Bottom of the lowest band, from local energies, in a hexagonal lattice with plane group p6

A particle in the infinite continuum has H = −∇² + V, where

V = −0.6 C₁ − 0.6 C₂
C₁ = cos(2x − y) + cos(x − 2y) + cos(x + y)
C₂ = cos(3x − y) + cos(2x − 3y) + cos(x + 2y)

The coordinates are the phases bᵢ·r of the cell's reciprocal basis, so ∇² = ∂x² + ∂x∂y + ∂y², with energies in units of ħ²b₁²/2m. Reciprocal vectors G = (h, j) have integer entries, and |G|² = h² + hj + j². Bound the least energy E₀, which is measured from V's mean.

Bounds are rounded outwards (lower ones down, upper ones up). Percentages come from the printed numbers.

Term by term, V ≥ v = −(0.6×3 + 0.6×3) = −3.6. To improve on E₀ ≥ −3.6, write H = (∇ + ∇S)†·(∇ + ∇S) + ε, with S real and periodic. Here ε = V + ∇²S − |∇S|² is the local energy of exp(−S). The first term is nonnegative and annihilates exp(−S), so min ε ≤ E₀ ≤ max ε (Barta).

Build S from C₁ and C₂. Each symmetrized wave C below has −∇²C = tC, so its coefficient in ∇Cᵢ·∇Cⱼ is that in CᵢCⱼ times (tᵢ + tⱼ − t)/2.

wave | t | size at most
C₁ | 3 | 3
C₂ | 7 | 3
C₃ = cos x + cos y + cos(x − y) | 1 | 3
C₄ = cos 2x + cos 2y + cos(2x − 2y) | 4 | 3
C₅ = cos(3x − 2y) + cos(2x + y) + cos(x − 3y) | 7 | 3
C₆ = cos 3x + cos 3y + cos(3x − 3y) | 9 | 3
C₇ = cos(4x − 2y) + cos(2x − 4y) + cos(2x + 2y) | 12 | 3
C₈ = cos(4x − 3y) + cos(3x + y) + cos(x − 4y) | 13 | 3
C₉ = cos 4x + cos 4y + cos(4x − 4y) | 16 | 3
C₁₀ = cos(5x − 2y) + cos(3x − 5y) + cos(2x + 3y) | 19 | 3
C₁₁ = cos(5x − 4y) + cos(4x + y) + cos(x − 5y) | 21 | 3
C₁₂ = cos(6x − 2y) + cos(4x − 6y) + cos(2x + 4y) | 28 | 3

C₁² = 3/2 + C₁ + C₆ + (1/2) C₇, so |∇C₁|² = 9/2 + (3/2) C₁ − (3/2) C₆ − (3/2) C₇
C₁C₂ = (1/2) C₃ + (1/2) C₄ + (1/2) C₅ + (1/2) C₈ + (1/2) C₉ + (1/2) C₁₀, so ∇C₁·∇C₂ = (9/4) C₃ + (3/2) C₄ + (3/4) C₅ − (3/4) C₈ − (3/2) C₉ − (9/4) C₁₀
C₂² = 3/2 + C₂ + C₁₁ + (1/2) C₁₂, so |∇C₂|² = 21/2 + (7/2) C₂ − (7/2) C₁₁ − (7/2) C₁₂

For S = s₁C₁ + s₂C₂, ε has mean −4.5 s₁² − 10.5 s₂², and its terms include C₁ times −0.6 − 3 s₁ − 1.5 s₁² and C₂ times −0.6 − 7 s₂ − 3.5 s₂².

The coefficients −0.2 and −3/35 would make ∇²S cancel V. Tuned for a term-by-term estimate, S = −0.12 C₁ − 0.089 C₂ gives
ε = −0.1479705 − 0.2616 C₁ − 0.0047235 C₂ − 0.04806 C₃ − 0.03204 C₄ − 0.01602 C₅ + 0.0216 C₆ + 0.0216 C₇ + 0.01602 C₈ + 0.03204 C₉ + 0.04806 C₁₀ + 0.0277235 C₁₁ + 0.0277235 C₁₂.
The waves add up to at most 1.6717 in size, so E₀ ≥ −1.820.

Tuned for the true minimum, S = −0.22 C₁ − 0.063 C₂ gives
ε = −0.2594745 − 0.0126 C₁ − 0.1728915 C₂ − 0.06237 C₃ − 0.04158 C₄ − 0.02079 C₅ + 0.0726 C₆ + 0.0726 C₇ + 0.02079 C₈ + 0.04158 C₉ + 0.06237 C₁₀ + 0.0138915 C₁₁ + 0.0138915 C₁₂.
Subdivision proves −0.791 ≤ ε ≤ 0.42 everywhere.

Since min ε is concave in S, it can be maximized numerically, and then proved by subdivision. The listed waves join S in order of their terms' sizes in the last ε above. The shortfall is measured from the upper end of −0.360609 ≤ E₀ ≤ −0.360608, which Ritz's method and a Schur complement give in 453 fully symmetric functions (the ground state is positive, so it has that symmetry).

waves in S | rounded coefficients of C₁, C₂ | E₀ ≥ | relative shortfall | time
C₁ and C₂ | −0.22, −0.062 | −0.790 | 119% | 24 ms
+ C₆, C₇ | −0.22, −0.089 | −0.637 | 77% | 37 ms
+ C₃, C₄, C₁₀ | −0.20, −0.066 | −0.495 | 37% | 74 ms
+ C₅, C₈, C₉, C₁₁, C₁₂ | −0.20, −0.072 | −0.437 | 21% | 0.1 s
+ 12 more from the previous row's ε | −0.21, −0.073 | −0.3694 | 2.4% | 0.3 s
+ 24 more from the previous row's ε | −0.21, −0.073 | −0.36112 | 0.14% | 1.9 s

Second-order perturbation theory gives −0.6²×(3/2)/3 − 0.6²×(3/2)/7 ≈ −0.2571, which is provably too high, by about 29% of |E₀|.

Scale V by λ, and compare the first row's bound and relative shortfall with those of the Schur complement on the 6 functions of least t, which lowers λV among the rest to a floor proved afresh for each λ. Barta's bounds use the unrounded coefficients.

λ | E₀ at most | floor of λV | rounded coefficients in S | Barta | Schur
0.25 | −0.0167956 | −0.9 | −0.055, −0.021 | −0.0437 (160%) | −0.0167975 (0.011%)
1 | −0.360608 | −3.6 | −0.22, −0.062 | −0.790 (119%) | −0.3702 (2.7%)
4 | −6.70 | −14.4 | −0.63, −0.094 | −7.27 (8.5%) | −8.73 (30%)
16 | −41.38 | −57.6 | −1.6, −0.10 | −41.88 (1.2%) | −57.6 (39%)

Barta's bound is the higher only at λ = 4 and 16.